One proton and ten neutrons in the 0h11/2 shell with a Gaussian force: bounds on the lowest I = 7/2, T = 9/2 level

One proton and ten neutrons occupy one j = 11/2 orbit, a finite basis of 24 states. In MeV,
H = −2 n₀ − 1.07 n₁ − 0.58 n₂ − 0.5 n₃ − 0.31 n₄ − 0.38 n₅ − 0.21 n₆ − 0.38 n₇ − 0.15 n₈ − 0.5 n₉ − 0.1 n₁₀ − 1.11 n₁₁,
where n_J counts the pairs of angular momentum J = 0, …, 11 (isospin 1 for even J, 0 for odd). The pair energies come, scaled and rounded, from an attraction ∝ exp(−r²/μ²) that acts only in even partial waves, with μ = 0.5 in units of the oscillator length. Bound E, the lowest of the four levels with total spin I = 7/2 and isospin T = 9/2.

Bounds are rounded outwards (lower ones down, upper ones up), and the certificate's collected terms down. Gaps and percentages come from the printed numbers.

⟨H⟩ depends only on the mean n_J ≥ 0, so minimizing it under any conditions that every state obeys bounds E from below. There are 11·10/2 = 55 pairs, so E ≥ 55·(−2) = −110. Written as a sum over pairs, T² fixes Y = n₀ + n₂ + n₄ + n₆ + n₈ + n₁₀ at T(T + 1)/2 + 3·11·9/8 = 99/2. Likewise I² fixes X = 2 n₁ + 6 n₂ + 12 n₃ + 20 n₄ + 30 n₅ + 42 n₆ + 56 n₇ + 72 n₈ + 90 n₉ + 110 n₁₀ + 132 n₁₁ at I(I + 1) + 11·9·j(j + 1) = 63/4 + 14157/4 = 3555. These sum rules give −56.25, at n₀ ≈ 23.78, n₁₀ ≈ 25.72 and n₁₁ = 11/2.

The square of the rank-k multipole operator (k = 2, …, 11) can't be negative. Recoupled into pairs, it is G_k = 11 + 2 Σ R_k(J) n_J ≥ 0, with R_k(J) = −12(−1)^J{11/2 11/2 J; 11/2 11/2 k} (a 6j symbol). The isovector one (k ≥ 1) is G′_k = 33 + 2 (Σ_(J even) − 3 Σ_(J odd)) R_k(J) n_J ≥ 0. The SO(5) quasi-spin Casimir gives n₀ = [(11 − v)(19 − v)/4 + t(t + 1) − 99/4]/12 at seniority v and reduced isospin t. State counting allows (v, t) = (3, 3/2) and (3, 1/2), with n₀ = 11/12 and 2/3, so 2/3 ≤ n₀ ≤ 11/12.

Of these 23 inequalities the minimum violates twelve. Each step imposes the violated one that raises the bound most. Only the closest runners-up are named, and bounds come from the unrounded minima.
1. Imposing n₀ ≤ 11/12 gives E ≥ −24.41, at n₀ = 11/12, n₂ ≈ 24.18, n₁₀ ≈ 24.40 and n₁₁ = 11/2. In its place, G₁₁ (which was −37) would give −31.12, G₃ (which was −55) would give −32.73 and G₅ (which was −53) would give −34.32.
2. G₁₁ = 11 − (1352078 n₀ − 1144066 n₁ + 817190 n₂ − 490314 n₃ + 245157 n₄ − 100947 n₅ + 33649 n₆ − 8855 n₇ + 1771 n₈ − 253 n₉ + 23 n₁₀ − n₁₁)/676039 is −20.1 there. Imposing G₁₁ ≥ 0 gives E ≥ −20.22, at n₀ = 11/12, n₁ = 11/2, n₂ ≈ 15.15, n₆ ≈ 3.31 and n₁₀ ≈ 30.13. In its place, G₃ (which was −34) would give −20.82, G′₃ (which was −27) would give −22.04 and G₆ (which was −7.5) would give −22.80.
3. G₃ = 11 − (6006 n₀ + 4998 n₁ + 3198 n₂ + 1006 n₃ − 1058 n₄ − 2450 n₅ − 2730 n₆ − 1722 n₇ + 294 n₈ + 2358 n₉ + 2574 n₁₀ − 2178 n₁₁)/3003 is −38.9 there. Imposing G₃ ≥ 0 gives E ≥ −19.31, at n₀ = 11/12, n₁ ≈ 1.74, n₂ ≈ 9.21, n₆ ≈ 19.57, n₁₀ ≈ 19.80 and n₁₁ ≈ 3.76. In its place, G′₁₁ (which was −15) would give −19.67.
4. G₅ = 11 − (14586 n₀ + 8466 n₁ − 102 n₂ − 5950 n₃ − 5695 n₄ − 307 n₅ + 4953 n₆ + 4269 n₇ − 2445 n₈ − 5625 n₉ + 4851 n₁₀ − 1089 n₁₁)/7293 is −18.6 there. Imposing G₅ ≥ 0 gives E ≥ −19.10, at n₀ = 11/12, n₁ ≈ 1.23, n₂ ≈ 8.81, n₆ ≈ 11.05, n₈ ≈ 18.10, n₁₀ ≈ 10.62 and n₁₁ ≈ 4.27. In its place, G₈ (which was −8.0) would give −19.17.
5. G₈ = 11 + (92378 n₀ − 646 n₁ − 47158 n₂ + 4522 n₃ + 36499 n₄ − 15485 n₅ − 25365 n₆ + 36411 n₇ − 22287 n₈ + 7681 n₉ − 1463 n₁₀ + 121 n₁₁)/46189 is −11.3 there. Imposing G₈ ≥ 0 gives E ≥ −19.03, at n₀ = 11/12, n₁ ≈ 1.23, n₂ ≈ 6.96, n₄ ≈ 6.40, n₆ ≈ 9.89, n₈ ≈ 10.09, n₁₀ ≈ 15.25 and n₁₁ ≈ 4.27.
Now all 23 hold. For a certificate, subtract the conditions with rounded multipliers, collect terms, and give all 55 pairs the lowest coefficient:
H ≥ H − 1.2061 (11/12 − n₀) − 0.22119 G₁₁ − 0.023544 G₃ − 0.012218 G₅ − 0.0065685 G₈ − 1.1018 (Y − 99/2) − 0.0020149 (X − 3555)
≥ 57.6977 − 1.3950 n₀ − 1.3949 n₁ − 1.3950 n₂ − 0.6874 n₃ − 1.3950 n₄ − 0.4910 n₅ − 1.3950 n₆ − 0.5073 n₇ − 1.3950 n₈ − 0.6735 n₉ − 1.3950 n₁₀ − 1.3949 n₁₁
≥ 57.6977 − 55·1.3950 ≥ −19.03.
Leaving out one group at a time, the linear program falls to −20.78 without the odd-rank G_k, to −20.47 without seniority and to −19.10 without the even-rank G_k, and can spare the G′_k.

Trial states in this sector bound E from above. One of greatest G₂, with n_J ≈ 0.75, 0.25, 4.67, 0.55, 6.83, 1.04, 9.82, 0.88, 11.98, 0.91, 15.46, 1.87, gives E ≤ −15.53. The best I = 7/2, T = 9/2 vector in 45 determinants (60 ms), with n_J ≈ 0.78, 0.24, 4.63, 0.59, 6.88, 0.99, 9.69, 0.89, 12.09, 0.95, 15.42, 1.84, gives E ≤ −15.55. The best vector's excess of 3.48 MeV over −19.03 comes from the certificate's terms (multiplier times value in the unrounded state), led by 0.904·0.991 for n₅ (26%), 0.8877·0.895 for n₇ (23%), 0.7215·0.948 for n₉ (20%), 0.7076·0.590 for n₃ (12%) and 0.22119·1.82 for G₁₁ (12%).

For O of the form a†a†a† (T1) or a†a†a (T2), the three-body terms of O†O + OO† ≥ 0 cancel, which leaves 61 matrix conditions on the n_J, of size ≤ 12. Step 5 violates 28, above all T2 at rank 13/2 and isospin 1/2. That one implies −11 n₀ + 55 n₁ − 27 n₂ + 104 n₃ − 12 n₄ + 65 n₅ − 8 n₆ + 43 n₇ + 3 n₈ + 7 n₉ + 18 n₁₀ − 52 n₁₁ ≥ 0, where step 5 has −204, and this cut alone gives −17.86. With all 61, a minimum (uncertified) has n_J ≈ 0.92, 0.67, 5.42, 0.59, 6.93, 0.64, 9.37, 0.33, 10.96, 0.61, 15.90, 2.66.
conditions | E ≥ | gap | time
sum rules | −56.25 | 2142% | <1 ms
linear program | −19.03 | 183% | 4 ms
+ T1 | −18.28 | 144% | 50 ms
+ T2 | −16.97 | 75% | 0.1 s
Gaps to the upper bound are shares of the 1.9 MeV spread of the pair energies. So −16.97 ≤ E ≤ −15.55 MeV, with the lower bound from the T2 row, whose own certificate isn't printed.

Nearby spins have these numbers of levels, two lower bounds and upper bound.
I | levels | linear program | + T1, T2 | E ≤
1/2 | 1 | −18.76 | −16.50 | −14.96
3/2 | 2 | −19.05 | −17.00 | −15.25
5/2 | 3 | −19.04 | −16.99 | −15.26
7/2 | 4 | −19.03 | −16.97 | −15.55
9/2 | 5 | −19.01 | −16.95 | −15.46
11/2 | 5 | −19.99 | −17.87 | −16.82
13/2 | 5 | −18.96 | −16.88 | −15.48
15/2 | 5 | −18.93 | −16.83 | −15.60
The lowest T = 9/2 level lies at or below −16.82. Run on all 16 possible spins, listed or not, the linear program excludes none. Adding T1 and T2 leaves 3/2 ≤ I ≤ 15/2, the least bound among the rest being −16.79 at I = 17/2.